Delsarte–Yudin and Cohn–Woo three-point bounds for 60 particles on the sphere S⁷ with the inverse-cube repulsion 1/r³

N = 60 classical particles lie on the unit sphere in ℝ⁸, and r is the chord between two. The energy E sums 1/r³ over all 1770 pairs, and E₀ is its minimum.

Bounds are rounded outwards (lower ones down, upper ones up). The percentages that pairs and triples leave or close come from the printed bounds.

With t = x·y = 1 − r²/2, a pair has f(t) = 1/(2 − 2t)^(3/2). The zonal polynomials of S⁷ are P₁ = t, P₂ = (8t² − 1)/7, P₃ = (10t³ − 3t)/7, P₄ = (40t⁴ − 20t² + 1)/21, P₅ = (56t⁵ − 40t³ + 5t)/21, … By the addition theorem, each structure factor S_k = 1 + (1/30) Σ_pairs P_k(t) is a sum of squares. For h = Σ c_k P_k,
E = 1800 c₀ − 30 h(1) + Σ_pairs (f − h) + 30 Σ_(k≥1) c_k S_k,
so E₀ ≥ 1800 c₀ − 30 h(1) if h ≤ f and c₁, c₂, … ≥ 0.

Where should h touch f? The uniform moments are ⟨t^j⟩ = 0, 1/8, 0, 3/80, 0, … If S₁ to S_m vanished, a particle's 59 partners would have Σ t^j = 60⟨t^j⟩ − 1 = −1, 13/2, −1, 5/4, −1, … up to j = m. Rule m, the Gauss or Radau quadrature for these sums, puts w partners at each root t of a polynomial. As f's derivatives are nonnegative, its Hermite interpolant there is an h ≤ f. Each has c_k ≥ 0, and proves E₀ ≥ 30 Σ w f. The last column is the rule's own 1 + Σ w P_(m+1)(t), which no real configuration can make negative. All entries are calculated from the unrounded t and w.
m | polynomial | t (w) | f(t) | lower bound | S_(m+1)
1 | 59t + 1 | −0.017 (59) | 0.3448 | 610 | −7.4
2 | (t + 1)(116t − 11) | −1 (6.02), 0.095 (52.98) | 0.1250, 0.4105 | 675.0 | −7.1
3 | 102t² + 14t − 11 | −0.404 (24.96), 0.267 (34.04) | 0.2125, 0.5632 | 734.31 | −0.78
4 | (t + 1)(110t² + 6t − 11) | −1 (0.65), −0.345 (27.23), 0.290 (31.13) | 0.1250, 0.2267, 0.5911 | 739.61 | 0.76
At m = 5, 40t³ + 70t² + 2t − 7 has a root outside (−1, 1). Rule 4 has S₆ = 3.0, S₇ = 0.060, S₈ = 0.92, S₉ = 0.50, S₁₀ = 1.9, and nothing negative up to k = 18, so by duality those degrees add nothing.

For an explicit h of degree 4, round the nodes to −1, −0.3, −0.3, 0.3, 0.3 (doubled where h is tangent). Calculated unrounded and shown to 5 decimals, f's divided differences are
order 0: 0.125, 0.23853, 0.23853, 0.60368, 0.60368
order 1: 0.16218, 0.27523, 0.60859, 1.2936
order 2: 0.16149, 0.55561, 1.14169
order 3: 0.30317, 0.97681
order 4: 0.51818
h = 0.125 + 0.16218(t + 1) + 0.16149(t + 1)(t + 0.3) + 0.30317(t + 1)(t + 0.3)² + 0.51818(t + 1)(t + 0.3)²(t − 0.3)
= 0.34892 + 0.52068t + 0.75538t² + 0.97681t³ + 0.51818t⁴
= 0.46278 + 0.81372 P₁ + 0.88766 P₂ + 0.68377 P₃ + 0.27205 P₄.
Here f − h = (t + 1)(t + 0.3)²(t − 0.3)² f⁽⁵⁾(ξ)/120 ≥ 0, h(1) = 3.12 and E₀ ≥ 739.4.

Could real particles follow rule 4? Call its shells A, B, C. The polynomials ℓ_a = Σ ℓ_ak P_k that are 1 on shell a and 0 on the others are 0.0296 + 0.0645 P₁ + 1.0349 P₂, 0.3969 − 1.7064 P₁ − 2.1034 P₂, 0.5735 + 1.6419 P₁ + 1.0684 P₂. Sums of their products would be uniform averages, so a pair in shell c, at t, would carry 60 Σ ℓ_ak ℓ_bk P_k(t)/n_k − ℓ_a(1)δ_bc − ℓ_b(1)δ_ac triangles with the other sides a and b, where n_k = 1, 8, 35 counts harmonics. The table uses the unrounded t and ℓ, and takes each triangle on one of its sides.
ab on c | Gram determinant | count
AA on A | −4 | −0.401
AB on A | −1.808 | 1.211
AC on A | −0.504 | −1.165
BB on A | −0.475 | −4.801
BC on A | −0.003 | 30.819
CC on A | −0.337 | 1.472
BB on B | 0.562 | 8.698
BC on B | 0.747 | 17.645
CC on B | 0.655 | 12.751
CC on C | 0.796 | 18.94
The count is negative for AA on A, AC on A and BB on A. The count is positive, although a negative determinant forbids the triangle, for AB on A, BC on A and CC on A.

For three distinct particles x, y, z let u = x·y, v = x·z, p = y·z − uv and q = (1 − u²)(1 − v²). The zonal polynomials of the azimuths about x become Q₀ = 1, Q₁ = p, Q₂ = (7p² − q)/6, Q₃ = (3p³ − pq)/2, Q₄ = (33p⁴ − 18p²q + q²)/16, Q₅ = (143p⁵ − 110p³q + 15pq²)/48, … Averaged over triples, M_k[i, j] = 58⟨u^i v^j Q_k⟩ + ⟨u^(i+j) (1 − u²)^k⟩ is positive semidefinite, by the same addition theorem, and the Gram determinant requires q ≥ p². A semidefinite program adds this up to total degree D, and interval arithmetic verifies its bound.
D | moments | nearest shells t (w) with w > 0.06, uncertified | lower bound | seconds
8 | 40 | −1 (0.6), −0.81 (0.2), −0.34 (27.2), 0.29 (31) | 739.98 | 0.4
10 | 66 | −1 (0.4), −0.86 (0.5), −0.36 (22.1), −0.24 (5.5), 0.29 (30.5) | 740.45 | 1.5
12 | 101 | …, −0.87 (0.1), −0.57 (2.8), −0.31 (25), 0.08 (1.1), 0.3 (29.5) | 740.75 | 3.6
14 | 146 | …, −0.59 (2), −0.33 (24.1), −0.13 (1.9), 0.14 (2.2), 0.3 (28.3) | 740.94 | 12
16 | 203 | …, −0.41 (3.7), −0.3 (22), 0.06 (0.7), 0.24 (6.9), 0.31 (23.2) | 740.98 | 29

The best of 1000 numerical descents has, numerically, 5 kinds of site (16 + 16 + 12 + 8 + 8), with t from −1 to 0.398. Its verified energy gives 740.98 ≤ E₀ ≤ 742.99. Random positions average 915.8, so the correlation energy (the amount that the upper bound saves) is 172.8. Pairs alone leave 2.0% of the correlation energy. Triples close 10.9% of that at D = 8, 24.9% at D = 10, 33.7% at D = 12, 39.3% at D = 14 and 40.5% at D = 16, leaving 1.2%.

At D = 10 the gain over pairs (uncertified) falls to 81% without M₀, 20% without M₁, 47% without M₂ and 34% without M₃. It stays above 95% without any one of q ≥ p², M₄ and M₅. At D = 16, S₁ to S₆ are 0, 0.00052, 0, 0.057, 0.87, 2.6 in the relaxed optimum (where 0 means under 10⁻⁴) and 0, 0.0052, 0.0082, 0.15, 0.88, 2.4 in the trial. On the trial, the certificate's slack comes from penalized triangles (34%), M₃ (33%), M₂ (17%), M₁ (7%), M₄ (7%) and smaller terms (2%). No pair's slack can exceed the gap, so interval bounds on it show that a ground state has every r ≥ 0.41.